Gap of an XYZ ferromagnet at its factorizing field on the triangular lattice with a site on every edge

Spins ½ sit on the triangular lattice with a site on every edge (each corner site has 6 neighbours; each edge site has 2 neighbours). H sums a term h over the bonds: P + Q, where P projects on 3|↑↑⟩ − 4|↓↓⟩ and Q on the singlet. Bound the least nonzero level Δ in the limit of large tori.

All bounds are rounded outwards (lower ones down, upper ones up). The percentage width comes from the printed bounds.

In Pauli matrices, h = 1/2 − (49/100)XX′ − (1/100)YY′ − (7/100)(Z + Z′). The two uniform products of |↑⟩ ± (√3/2)|↓⟩ have zero energy, and overlap by 1/7 per site. This H also governs the second moments of a random circuit of Haar gates on sites of dimension 7.

Upper bounds. Call one ground state's spin 0 and the orthogonal spin 1. Then h gives 01 the energy 49/50 and 11 the energy 1/25, with amplitude −1/50 for 01 ↔ 10 and −2√3/25 for 01 ↔ 11. Waves of a few flips become orthogonal to both ground states on large tori. One flip spread evenly over all sites costs 3 × 24/25 = 72/25. The normalized uniform waves of one flip on corner sites, one flip on edge sites and two on bonds have the matrix [[147/25,−√3/25,−6√2/25], [−√3/25,49/25,−2√6/25], [−6√2/25,−2√6/25,148/25]], whose lowest level gives Δ ≤ 1.949. The best one-flip Bloch wave found gives Δ ≤ 1.96. Bloch waves of all configurations within 1 move of one flip (10 per cell, 0.04 s) give 1.949, and 99.7% of the best one's weight is on single flips. Allowing up to 5 moves gains nothing in the first 4 digits.

Lower bounds come from H² ≥ γH. In H², products of disjoint bonds are ≥ 0, and adjacent ones obey {h,h′} ≥ −c(h + h′), with c set by the worse parity sector of three spins:
on ↑↑↑, ↓↓↑, ↓↑↓, ↑↓↓: h + h′ = [[36,−24,0,−24], [−24,57,−25,0], [0,−25,50,−25], [−24,0,−25,57]]/50, {h,h′} = [[648,−1032,1200,−1032], [−1032,1600,−1425,1201], [1200,−1425,1250,−1425], [−1032,1201,−1425,1600]]/2500, c = 7/50
Also h² = h. So each bond is left with γ = 1 − 6 × 0.14, and Δ ≥ 4/25.

Knabe's argument squares the star of bonds at each site, which counts each adjacent pair once and each h² twice. The star of 6 at corner sites has gap ≥ 0.974 and the star of 2 at edge sites has gap 43/50. Then each bond is left with γ = 0.974 + 0.86 − 1, and Δ ≥ 0.834.
The hexagons of bonds have gap (50 − 7√3)/25 ≥ 1.515. Square each instead, with weight 1/2 so that no product is overcounted, correct the count of h², and pay c for the adjacent pairs left over. Then each bond is left with γ = 1 × 1.515 − 4 × 0.14, and Δ ≥ 0.955.

A semidefinite program instead splits H² − γH, sharing out its nearby products and each P and Q among clusters so that every cluster's operator is ≥ 0:
clusters added | shapes so far | unknown weights | Δ ≥ | seconds
three connected sites | 2 | 4 | 0.159 | 0.02
a site with its neighbours and all their mutual bonds | 3 | 7 | 0.834 | 0.1
loops of 6 sites | 4 | 13 | 1.59 | 0.2
all connected sets of 4 | 7 | 34 | 1.75 | 0.2
all connected sets of 5 | 19 | 147 | 1.857 | 0.5
Without the products of disjoint bonds, the last row would give 0.834.

So 1.857 ≤ Δ ≤ 1.949, a width of 4.7% of the upper bound.